The one-dimensional soft-Coulomb model of [He–H–H–H]⁺

Four electrons on a continuous line repel by w(r) = 1/√(r² + 1), in atomic units. Fixed nuclei of charges 2, 1, 1 and 1 at x = −4.25, −1.25, 1.25 and 4.25 attract each with v(x) = −2/√((x + 4.25)² + 1) − 1/√((x + 1.25)² + 1) − 1/√((x − 1.25)² + 1) − 1/√((x − 4.25)² + 1). E is the lowest singlet, and E′ the second singlet. Nuclear repulsion is not included.

Bounds, including those on v and orbital energies, are rounded outwards (lower ones down, upper ones up). Gaps come from the printed numbers.

Cutting the line at ±15 with Neumann conditions can only lower E, and v ≥ −0.372 outside. With one, two, three or four electrons out there, their repulsion dropped and the rest bounded as below, the energy is at least −5.068 − 0.372 = −5.440, −3.827 − 2 × 0.372 = −4.571, −2.168 − 3 × 0.372 = −3.284 or −4 × 0.372 = −1.488. So a lower bound for |x| < 15 holds on the whole line, up to −5.440.

At the nuclei, v(−4.25) = −2 − 1/√10 − 1/√31.25 − 1/√73.25 = −2.612, v(−1.25) = −2/√10 − 1 − 1/√7.25 − 1/√31.25 = −2.183, v(1.25) = −2/√31.25 − 1/√7.25 − 1 − 1/√10 = −2.045 and v(4.25) = −2/√73.25 − 1/√31.25 − 1/√10 − 1 = −1.729. Inside the cuts, orbitals 1 to 5 have energies of at least −2.168, −1.907, −1.657, −1.417, −1.212. Dropping w gives E ≥ −2 × 2.168 − 2 × 1.907 = −8.150.

A preliminary trial state gives E ≤ −5.93. Bazley's inequality w ≥ P[P(w + c)⁻¹P]⁻¹P − c holds for any projection P and shift c > 0. If P keeps the orbital products with energy under the cutoff −5.93 + 6c, all others stay at or above −5.93, and a finite matrix gives the bound. Projected singly, the pairs in the orbitals (1,1,2,2), even or odd under exchange, would trade means for harmonic means:
pair | number | ⟨w⟩ | 1/⟨1/(w + 0.02)⟩ − 0.02
(1,1) even | 1 | 0.680 | 0.579
(1,2) odd | 3 | 0.386 − 0.079 ≈ 0.307 | 0.266
(1,2) even | 1 | 0.386 + 0.079 ≈ 0.465 | 0.335
(2,2) even | 1 | 0.549 | 0.404
First order is about −8.150 + 0.680 + 3 × 0.307 + 0.465 + 0.549 ≈ −5.535. The cutoff −5.81 keeps 162 singlets and gives −5.959. The best trial state's main configurations in the first eight orbitals have these uncertified weights.
orbitals | energy | in that matrix's lowest state | in the best trial state
(1,1,2,3) | −2 × 2.168 − 1.907 − 1.657 = −7.900 | 0.3523 | 0.3514
(1,1,2,4) | −2 × 2.168 − 1.907 − 1.417 = −7.660 | 0.2631 | 0.2612
(1,1,2,2) | −2 × 2.168 − 2 × 1.907 = −8.150 | 0.2524 | 0.2484
(1,1,2,5) | −2 × 2.168 − 1.907 − 1.212 = −7.455 | 0.0339 | 0.0334
(1,1,3,3) | −2 × 2.168 − 2 × 1.657 = −7.650 | 0.0111 | 0.0120
(1,2,2,3) | −2.168 − 2 × 1.907 − 1.657 = −7.639 | 0.0131 | 0.0108
(1,1,3,4) | −2 × 2.168 − 1.657 − 1.417 = −7.410 | 0.0072 | 0.0079
all others | – | 0.0669 | 0.0749

Rayleigh–Ritz with walls at ±15 gives upper bounds, and gaps are relative to w's effect, 2.20.
c | cutoff | Neumann states | lower | upper | gap | time
0.02 | −5.81 | 162 | −5.959 | −5.942 | 0.77% | 90 ms
0.15 | −5.03 | 491 | −5.9511 | −5.9451 | 0.27% | 0.26 s
0.3 | −4.13 | 1387 | −5.9484 | −5.9459 | 0.11% | 1.2 s
So −5.9484 ≤ E ≤ −5.9459. Removing electrons in turn (the least spin is lowest, by Lieb–Mattis) leaves [He–H–H–H]²⁺ in [−5.0672, −5.0659], costing 0.8787 to 0.8825, then [He–H–H–H]³⁺ in [−3.82627, −3.82626], costing 1.23963 to 1.24094, then [He–H–H–H]⁴⁺ in [−2.16720, −2.16719], costing 1.65906 to 1.65908.

The same method encloses the other state.
state | bound without w (inside the cuts) | main orbitals and weight | lower | upper | minus E
second singlet | −7.900 | (1,1,2,2), 34% | −5.7187 | −5.7145 | [0.2272, 0.2339]

Moving the four nuclei gives:
spacings | nuclear repulsion | that plus E | E′ − E
2, 1.5, 2 | w(1.5) + 3w(2) + 3w(3.5) + 2w(5.5) = 3.0783 | [−3.9096, −3.9046] | [0.3634, 0.3735]
2.5, 2, 2.5 | w(2) + 3w(2.5) + 3w(4.5) + 2w(7) = 2.4950 | [−3.9062, −3.9017] | [0.2866, 0.2970]
3, 2.5, 3 | w(2.5) + 3w(3) + 3w(5.5) + 2w(8.5) = 2.09041 | [−3.8580, −3.8554] | [0.2272, 0.2339]
3.5, 3, 3.5 | w(3) + 3w(3.5) + 3w(6.5) + 2w(10) = 1.7956 | [−3.8056, −3.7991] | [0.1719, 0.1866]
4.5, 4, 4.5 | w(4) + 3w(4.5) + 3w(8.5) + 2w(13) = 1.3972 | [−3.715, −3.703] | [0.090, 0.113]